The quadrupole moment Θ_xx of trans-p-coumaric acid from energy bounds alone

trans-p-Coumaric acid, C₉H₈O₃, has the SMILES OC(=O)/C=C/c1ccc(O)cc1, whose order numbers its heavy atoms. It is held planar, with these (y, z) in Å: O1 (−1.10, 4.52), C2 (−0.03, 3.67), O3 (1.12, 4.08), C4 (−0.46, 2.26), C5 (0.46, 1.28), C6 (0.23, −0.16), C7 (1.34, −1.03), C8 (1.18, −2.41), C9 (−0.11, −2.97), O10 (−0.34, −4.31), C11 (−1.23, −2.12), C12 (−1.06, −0.75), H on O1 (−0.72, 5.42), H on O10 (0.51, −4.78). The other hydrogens lie on the outer bisectors, with C–H = 1.09 Å. Ĥ is the Coulomb Hamiltonian of 6 of its 14 valence π electrons (80 electrons in all are frozen) in 8 orbitals: π₅² π₆² π₇² of Hartree–Fock (RHF) in 6-31G, and the 5 virtual π combinations closest to the STO-3G space. Its rounded integrals define a finite-basis problem, not the continuum one. Energies are in mEh, with totals counted from E(RHF) = −569.826 Eh. The Fock levels are π₅ −413 (28% on C5), π₆ −364, π₇ −308, π₈ 125 (23% on C5), π₉ 213 (27% on C12), π₁₀ 240 (25% on C2), π₁₁ 349 (27% on C4) and π₁₂ 454 (22% on C6). Percentages are uncertified weights of orbitals on atoms and, below, of vectors in excitations i → a of the RHF determinant (only the largest are listed).

ψ is the lowest of 1176 ¹A′ states (in Cs), and A is the quadrupole moment Θ_xx, ½Σq(3x² − r²) over all charges q, about the centre of nuclear charge (in ea₀²). Operators are projected on these states. Enclose ⟨A⟩ in ψ from the concavity of the lowest energy of Ĥ + λA, using a sharp floor under the second level and these trial states, found anew at each λ in fixed orbitals: Ritz vectors in the Hartree–Fock determinant's Krylov spaces. Bounds are rounded outwards. Widths are taken from the printed bounds; other table entries, intermediate steps and diagnostics use unrounded values.

As exceptions, the worked example's bounds on ⟨A⟩, its δ, each λ* and ratios quoted in the text come from the printed numbers. The Ritz bound U is rounded up, and Temple's L down.

Shell by shell, RHF gives −60.499 (nuclei and frozen electrons) + 2×10.532 (π₅) + 2×7.865 (π₆) + 2×9.574 (π₇) ≈ −4.56. A's spectrum lies between A₋ = −45.8 and A₊ = 52.7. With ψ as a trial state, the lowest ¹A′ level of Ĥ + λ(A + 5) obeys E₀(λ) ≤ E₀(0) + λ(⟨A⟩ + 5). So ⟨A⟩ is enclosed by a Ritz bound U ≥ E₀(0) and Temple's L = E − σ²/(β − E) ≤ E₀(±λ), where E and σ are a trial state's mean energy and spread. β is the second level (at λ = 0, 39% π₇ → π₉) rounded down, and is proved by an untimed Cholesky factorization after lifting the lowest state. λ is in mEh per ea₀².

Krylov 4 (4 functions) has U = −55.87. At λ = 2, L = −56.535 − 23.696²/(203 + 56.535) ≈ −58.70, so ⟨A⟩ ≥ −5 + (−58.70 + 55.87)/2 ≈ −6.5. At λ = −2, L = −57.431 − 24.004²/(200 + 57.431) ≈ −59.67, so ⟨A⟩ ≤ −5 + (−55.87 + 59.67)/2 ≈ −3.1.
λ | E | σ | β | L | ⟨A⟩
−10 | −88.27 | 46.7 | 136 | −98.01 | ≤ −0.7
−5 | −64.17 | 28.7 | 189 | −67.43 | ≤ −2.6
−2 | −57.43 | 24.0 | 200 | −59.67 | ≤ −3.1
−1 | −56.37 | 23.4 | 201 | −58.50 | ≤ −2.3
−0.5 | −56.05 | 23.2 | 202 | −58.14 | ≤ −0.4
0 | −55.87 | 23.2 | 202 | −57.96 | –
0.5 | −55.83 | 23.2 | 203 | −57.91 | ≥ −9.1
1 | −55.93 | 23.3 | 203 | −58.03 | ≥ −7.2
2 | −56.53 | 23.7 | 203 | −58.70 | ≥ −6.5
5 | −61.50 | 26.2 | 200 | −64.13 | ≥ −6.7
10 | −79.68 | 34.0 | 185 | −84.05 | ≥ −7.9

Summed over excited states, the uncertified curvature −E₀″(0) is χ = 2×3.23²/361 (33% π₆ → π₈) + 2×4.28²/363 (26% π₇ → π₁₀) + 2×8.79²/420 (61% π₆ → π₉) + … ≈ 0.566. If the uncertainty δ = U − L(0) = 2.09 and χ stayed constant, ±λ would give a width of 2δ/λ + χλ, which is least, 3.1, at λ* = √(4.18/0.566) ≈ 2.7. Of the actual 3.4, rounding aside, about 49% comes from the errors of L, 34% from curvature and the rest from the error of U.

For each trial space, trying round λ in a range set by λ*, the excitation gap and A's spread, and with the width in units of 0.235, the distance from RHF's −4.556 to the uncertified true −4.791:
trial | dimension | ms each | δ | λ* | best λ tried | lower | upper | width
RHF | 1 | <0.1 | 220 | 28 | ±10 | −39 | 40 | 340
Krylov 2 | 2 | 2 | 29 | 10 | 10, −5 | −13 | 4 | 72
Krylov 4 | 4 | 4 | 2.1 | 2.7 | ±2 | −6.5 | −3.1 | 14
Krylov 6 | 6 | 5 | 0.20 | 0.84 | ±1 | −5.28 | −4.31 | 4.1
Krylov 8 | 8 | 7 | 0.036 | 0.36 | ±0.5 | −5.01 | −4.57 | 1.9
Krylov 12 | 12 | 9 | 0.00048 | 0.041 | ±0.05 | −4.815 | −4.766 | 0.21

From Krylov 4 to Krylov 12, δ shrinks 4400-fold and the width 69-fold. The RHF value, −4.5558, is first excluded by Krylov 8, and Krylov 12 proves that correlation in this space lowers ⟨A⟩ by 0.210 to 0.260 ea₀². ⟨A⟩ is negative, as Krylov 4 is the first to prove. Of the uncertified shift, −0.235, changes of occupation (chiefly π₅ −0.040, π₆ −0.053, π₇ −0.061, π₈ +0.051 and π₉ +0.052) supply 0.252. The other −0.487 is off-diagonal, A_pq times the density matrix, with its largest terms from π₈–π₁₁ (2×7.33×(−0.0123) ≈ −0.18), π₅–π₈ (2×5.33×(−0.0126) ≈ −0.13) and π₆–π₉ (2×4.43×(−0.0136) ≈ −0.12).